A moment hierarchy for spins 1/2 on a truncated hexagonal prism

All 36 sites have spin s = 1/2. H = Σ J Sᵢ·Sⱼ over 54 bonds:
J = 1 on the path 1–2–…–36, 1–3, 1–17, 2–23, 4–6, 5–14, 7–9, 8–36, 10–12, 11–32, 13–15, 16–18, 19–21, 20–29, 22–24, 25–27, 26–35, 28–30, 31–33, 34–36
It has 6.9×10¹⁰ states and 24 site symmetries. Enclose its ground-state energy E₀.

Bounds are rounded outwards (lower ones down, upper ones up). Gaps and percentages come from the printed bounds.

Luttinger–Tisza. The matrix J has det(x − J) = x⁷(x + 2)⁷(x + 1)(x − 1)(x − 2)(x − 3)(x² − x − 5)²(x² − x − 4)(x² − x − 3)⁴(x² − x − 1)². Its lowest eigenvalue is −2 (7-fold), so J + μ ⪰ 0 for μ = 2. Then H + ½Σ μSᵢ² is a sum of squares, and E₀ ≥ −½Σ μ s(s+1) = −½(36×2×0.75) ≥ −27.000. With s² instead, unentangled states have ⟨H⟩ ≥ −9.000.

Or split H into solvable pieces and their symmetry images, and add up the minima. S(A) sums the spins on the sites A:
  0.5 S₁·S(2,3,17) ≥ −0.5×(1/2)×(3/2 + 1) = −0.625 [12 images]
  0.5 S₂·S(1,3,23) ≥ −0.5×(1/2)×(3/2 + 1) = −0.625 [24 images]
Pairs in several pieces get their full J: 2×0.5 = 1 on 1–2, 1–17, 2–3, 2–23 (and pairs equivalent by symmetry). So E₀ ≥ −12×0.625 − 24×0.625 = −22.5. Luttinger–Tisza's optimum would make 0.5 S₂·S(1,3,23) ≈ −0.75, below its minimum.

Singlets on 1–17, 2–23, 3–4, 5–14, 6–7, 8–36, 9–10, 11–32, 12–13, 15–16, 18–19, 20–29, 21–22, 24–25, 26–35, 27–28, 30–31, 33–34 give E₀ ≤ −18×0.75 = −13.5.

Matrix-product states of spin 0 keeping 10, 30, 100 and 300 multiplets (30 s) certify E₀ ≤ −16.327, −16.756, −16.774 and −16.775. From below, minimize ⟨H⟩ over moments that obey ⟨O†O⟩ ≥ 0 for O in a growing span of operators, and two commutator conditions that any ground state meets. Quadratics are Sᵢ·Sⱼ, Sᵢ×Sⱼ and the symmetric traceless tensors SᵢᵃSⱼᵇ. Gaps are relative to the best trial energy, −16.775:
  the identity and the 36 spins, which is Luttinger–Tisza with the best μ (38 moments, <0.1 s): E₀ ≥ −27.000, gap 61%
  + quadratics on the 54 bonds (258 moments, 0.2 s): E₀ ≥ −17.519, gap 4.4%
  + quadratics on 126 pairs within distance 2 (1005 moments, 3 s): E₀ ≥ −17.404, gap 3.7%
  + ⟨[H, Sᵢ·Sⱼ×Sₖ]⟩ = 0 on connected sites (1005 moments, 4 s): E₀ ≥ −17.403, gap 3.7%
  + ⟨[O†, [H, O]]⟩ ≥ 0 on bonds (1005 moments, 3 s): E₀ ≥ −17.274, gap 3.0%
  + Sᵢ(Sⱼ·Sₖ) and Sᵢ·Sⱼ×Sₖ on connected sites (3259 moments, 25 s): E₀ ≥ −16.873, gap 0.58%
So −0.4687 ≤ E₀/36 ≤ −0.4659. Entanglement gains at least −9 + 16.775 = 7.775, and the enclosure's width, 0.098, is 1.3% of that.

The quadratics gain 9.596 in reaching −17.404. That bound falls to −17.431 (under 1% of the gain lost) without Sᵢ·Sⱼ, falls to −18.163 (8% of the gain lost) without Sᵢ×Sⱼ and falls to −17.427 (under 1% of the gain lost) without the tensors.

Uncertified mean ⟨Sᵢ·Sⱼ⟩ in the last relaxation (trial state in brackets), for 186 of the 630 pairs:
  distance 1: −0.186 (−0.180) on 24 pairs like 1–2, −0.577 (−0.581) on 6 pairs like 1–17, −0.151 (−0.153) on 12 pairs like 2–3, −0.594 (−0.595) on 12 pairs like 2–23
  distance 2: 0.112 (0.112) on 24 pairs like 1–4, 0.111 (0.111) on 24 pairs like 1–16, 0.092 (0.099) on 24 pairs like 2–4
  distance 3: −0.081 (−0.059) on 12 pairs like 1–5
  distance 4: 0.009 (0.020) on 24 pairs like 1–7
  distance 5: −0.015 (−0.003) on 24 pairs like 1–8
The pieces' gap of 34% arises as the trial state's unrounded correlations give 0.5 S₁·S(2,3,17) ≈ −0.47 against −0.625 and 0.5 S₂·S(1,3,23) ≈ −0.46 against −0.625.

With ⟨H⟩ at most the trial energy, quadratics and commutators certify that in any ground state ⟨Sᵢ·Sⱼ⟩, averaged over the 12 pairs like 2–3, is in [−0.407, 0.015], which leaves its sign open. Likewise S(S+1) ≤ 11.8, so the total spin is at most 2.